The magnetization curve of the spin-(½, 5/2) Heisenberg two-leg ladder

Each cell n ∈ ℤ has spins aₙ and bₙ of lengths ½ and 5/2 (ħ = 1), and

H = H₀ − h Sᶻ_total, with H₀ = Σₙ [aₙ·aₙ₊₁ + bₙ·bₙ₊₁ + 0.5 aₙ·bₙ].

Bound M, the ground state's Sᶻ per cell, for h ≥ 0.

Bounds on energies, M and h are rounded outwards (lower ones down, upper ones up). Widths come from the printed bounds.

Let e(h) be the ground-state energy per cell. At h = 6, the translates of

K = a₁·a₂ + b₁·b₂ + 0.25 a₁·b₁ + 0.25 a₂·b₂ − 3 aᶻ₁ − 3 aᶻ₂ − 3 bᶻ₁ − 3 bᶻ₂

add up to H. The lowest sectors of K begin at −13.572 for total Sᶻ = 2 (16 states), −14.3493 for 3 (12), −14.177 for 4 (8) and −13.022 for 5 (4). So e(6) ≥ −14.350.

Below, L ≤ e comes in the same way from clusters of up to six spins, with the best added operator that cancels between translates. These are separate certificates, which are not printed, and L(6) = −13.885 improves on the bound from K. A matrix-product state with ⟨H₀⟩ ≤ ε and magnetization m (both rounded safely) gives e ≤ U = ε − hm, rounded up. Reversing all spins shows that M ≥ 0 for h > 0. A ground state at h is a trial state at h′, so (h′ − h)M ≤ U(h) − L(h′), and the best h′ on each side gives the last column. A cluster certificate proves M = 3 for h > 10.295.

h | ε | m | U | L | proved M
0 | −8.1369 | 0 | −8.1369 | −8.438 | within ±0.39
1 | −7.9899 | 0.2797 | −8.2696 | −8.524 | 0 to 0.68
2 | −7.4971 | 0.607 | −8.7111 | −8.944 | 0.18 to 1.02
3 | −6.665 | 0.9402 | −9.4856 | −9.723 | 0.54 to 1.36
4 | −5.5914 | 1.2478 | −10.5826 | −10.844 | 0.85 to 1.65
5 | −4.3365 | 1.527 | −11.9715 | −12.232 | 1.12 to 1.92
6 | −2.8766 | 1.7926 | −13.6322 | −13.885 | 1.40 to 2.17
7 | −1.1795 | 2.0537 | −15.5554 | −15.812 | 1.67 to 2.38
8 | 0.7751 | 2.3143 | −17.7393 | −17.953 | 1.92 to 2.57
9 | 3.0218 | 2.5785 | −20.1847 | −20.307 | 2.23 to 2.79
10 | 5.6792 | 2.858 | −22.9008 | −22.974 | 2.59 to 2.98
11 | 7.125 | 3 | −25.875 | −25.875 | 3

The trial magnetization rises at every step of this grid until it saturates.

At h = 5, the rows 4 and 6 give (−10.844 + 11.9715)/1 ≤ M ≤ (−11.9715 + 13.885)/1. That interval depends on the cluster (a run of sites in the order a₁, b₁, a₂, …) as follows.

best of up to three clusters of each length, by the sum of both L | L(4) | L(6) | M(5) | width, as a part of saturation | time
a₁…b₂ | −11.572 | −14.35 | 0.39 to 2.38 | 66% | 0.3 s
b₁…b₃ | −10.858 | −13.888 | 1.11 to 1.92 | 27% | 2 s
first table (up to 6 spins) | −10.844 | −13.885 | 1.12 to 1.92 | 27% | 13 s

The rounded table can't prove an exactly flat plateau, but it limits how wide one can be. A state of magnetization M has ⟨H₀⟩ ≥ L + hM for every row of the first table. To be a ground state it must lie at or below every trial energy, which is possible only between the fields listed here for chosen values of M.

M | ⟨H₀⟩ ≥ | lowest h | highest h
0 | −8.438 | 0 | (−7.4971 + 8.438)/0.607 ≤ 1.56
1 | −6.723 | (−6.723 + 7.4971)/(1 − 0.607) ≥ 1.96 | (−4.3365 + 6.723)/(1.527 − 1) ≤ 4.53
2 | −1.812 | (−1.812 + 4.3365)/(2 − 1.527) ≥ 5.33 | (0.7751 + 1.812)/(2.3143 − 2) ≤ 8.24